Order of two Bloch levels at k = (1, 0) in a centred rectangular lattice with plane group cm

A particle in the infinite continuum has H = −∇² + V, with

V = −2.5 C₁ + 1.5 C₂
C₁ = cos x sin y
C₂ = sin 2y

The coordinates are the phases bᵢ·r of the conventional cell's reciprocal basis, so ∇² = ∂x² + 2∂y², with energies in units of ħ²b₁²/2m. Reciprocal vectors G = (h, j) have integer entries with h + j even, and |G|² = h² + 2j².

At Bloch vector k = (1, 0), sector A is odd under (x, y) → (−x, y). Sector B is even under (−x, y). Bound their lowest levels, E_A and E_B, and Δ = E_B − E_A.

Bounds are rounded outwards (lower ones down, upper ones up). Percentages and bounds on Δ come from the printed numbers.

Term by term V ≥ −(2.5×1 + 1.5×1) = −4, and subdividing the cell proves V ≥ v = −3.47.

Sector A has symmetrized waves of kinetic energy 1, 6, 6, …, of which eight are needed.

function | kinetic energy t | mean square
f₁ = sin x | 1 | 1/2
f₂ = sin 2x sin y | 6 | 1/4
f₃ = sin 2x cos y | 6 | 1/4
f₄ = sin 3x | 9 | 1/2
f₅ = sin x sin 2y | 9 | 1/4
f₆ = sin x cos 2y | 9 | 1/4
f₇ = sin 3x cos 2y | 17 | 1/4
f₈ = sin 2x cos 3y | 22 | 1/4

C₁f₁ = (1/2) f₂
C₂f₁ = f₅
Vf₁ = −1.25 f₂ + 1.5 f₅
C₁f₂ = (1/4) f₁ + (1/4) f₄ − (1/4) f₆ − (1/4) f₇
C₂f₂ = (1/2) f₃ − (1/2) f₈
Vf₂ = −0.625 f₁ + 0.75 f₃ − 0.625 f₄ + 0.625 f₆ + 0.625 f₇ − 0.75 f₈

So f₁ has energy θ = 1, and squared couplings (after normalization) w₂ = 1.25²/2 = 0.78125 and w₅ = 1.5²/2 = 1.125. Orthogonal to f₁ and f₂, H ≥ t + v ≥ 6 − 3.47 = 2.53. So E = 0.608 is a lower bound if the Schur complement of H − E on f₁ and f₂ is nonnegative. Each other function lowers that by at most the product of its couplings over t + v − E, which leaves 1/2 × [[a, b], [b, c]], with
a = 0.392 − 1.125/4.922 ≥ 0.1634
c = 2.696 − 0.28125/1.922 − 0.5859375/4.922 − 0.1953125/12.922 − 0.28125/17.922 ≥ 2.3998
b = −0.625
As a > 0 and ac ≥ b², E_A ≥ 0.608. From above, f₁ + u f₂ has energy (1 − 1.25 u + 3 u²)/(1 + 0.5 u²), and u = 0.24 gives E_A ≤ 0.849.

Sector B starts at t = 1, 2, 2, …, of which seven are needed.

function | t | mean square
g₁ = cos x | 1 | 1/2
g₂ = cos y | 2 | 1/2
g₃ = sin y | 2 | 1/2
g₄ = cos 2x sin y | 6 | 1/4
g₅ = cos x cos 2y | 9 | 1/4
g₆ = cos x sin 2y | 9 | 1/4
g₇ = cos 3y | 18 | 1/2

C₁g₁ = (1/2) g₃ + (1/2) g₄
C₂g₁ = g₆
Vg₁ = −1.25 g₃ − 1.25 g₄ + 1.5 g₆
C₁g₃ = (1/2) g₁ − (1/2) g₅
C₂g₃ = (1/2) g₂ − (1/2) g₇
Vg₃ = −1.25 g₁ + 0.75 g₂ + 1.25 g₅ − 0.75 g₇

Here θ = 1, and w₃ = 1.25² = 1.5625, w₄ = 1.25²/2 = 0.78125 and w₆ = 1.5²/2 = 1.125. Keeping g₁ and g₃, with E = −1.67 below 2 − 3.47:
a = 2.67 − 0.78125/4.2 − 1.125/7.2 ≥ 2.327
c = 3.67 − 0.5625/0.2 − 0.78125/7.2 − 0.5625/16.2 ≥ 0.714
b = −1.25
As a > 0 and ac ≥ b², E_B ≥ −1.67. From above, g₁ + u g₃ has energy (1 − 2.5 u + 2 u²)/(1 + u²), and u = 0.68 gives E_B ≤ 0.16.

So far −2.519 ≤ Δ ≤ −0.448, which already puts B lower. Now let P project on a sector's n functions of least kinetic energy, listed above or not. Ritz's upper bound ignores the rest. Schur's lower bound keeps the couplings to them, but lowers V to −3.47 among them. Aronszajn's lowers W = V + 3.47 ≥ 0 to WP(PWP)⁻¹PW, and also bounds the second level, which Temple's inequality needs.

sector | n | Ritz (upper) | Schur | Aronszajn | Temple | (upper − best lower)/splitting | time
A | 1 | 1.00 | 0.41 | 0.48 | −0.25 | 58% | 2 ms
A | 3 | 0.85 | 0.60 | 0.62 | 0.53 | 26% | 2 ms
A | 8 | 0.7036 | 0.7005 | 0.7007 | 0.6909 | 0.32% | 2 ms
A | 19 | 0.7010441 | 0.7010384 | 0.7010385 | 0.7009911 | 0.00062% | 3 ms
B | 1 | 1.00 | −2.05 | −1.63 | no bound | 292% | 2 ms
B | 3 | 0.06 | −0.36 | −0.30 | −1.30 | 40% | 2 ms
B | 8 | −0.181 | −0.204 | −0.202 | −0.357 | 2.3% | 2 ms
B | 21 | −0.199273 | −0.199290 | −0.199289 | −0.199665 | 0.0018% | 3 ms

Hence −0.9003331 ≤ Δ ≤ −0.9003115, and B is lower. Among all the levels at this k (uncertified), E_A is band 2 and E_B is band 1.

First-order perturbation theory gives Δ = 0, missing the splitting. Second order gives 1 − 0.78125/5 − 1.125/8 ≈ 0.7031 for A, which is provably too high, by about 0.23% of |Δ|. For B it gives 1 − 1.5625/1 − 0.78125/5 − 1.125/8 ≈ −0.8594, which is provably too low, by about 73% of |Δ|.

Against E_B ≈ −0.19929 (from a more precise calculation), at n = 8 the Ritz value, −0.18157, is 0.01772 too high and the Schur bound, −0.20320, is 0.00391 too low. The omitted part of the state has mean kinetic energy 18 and mean potential −0.2 (uncertified), where the bound assumes −3.47. Giving every omitted function the least of their kinetic energies, 17, makes the Schur bound −0.20557, which multiplies its error by 1.6. Using the floor −4 instead makes the Schur bound −0.20400, which multiplies its error by 1.2.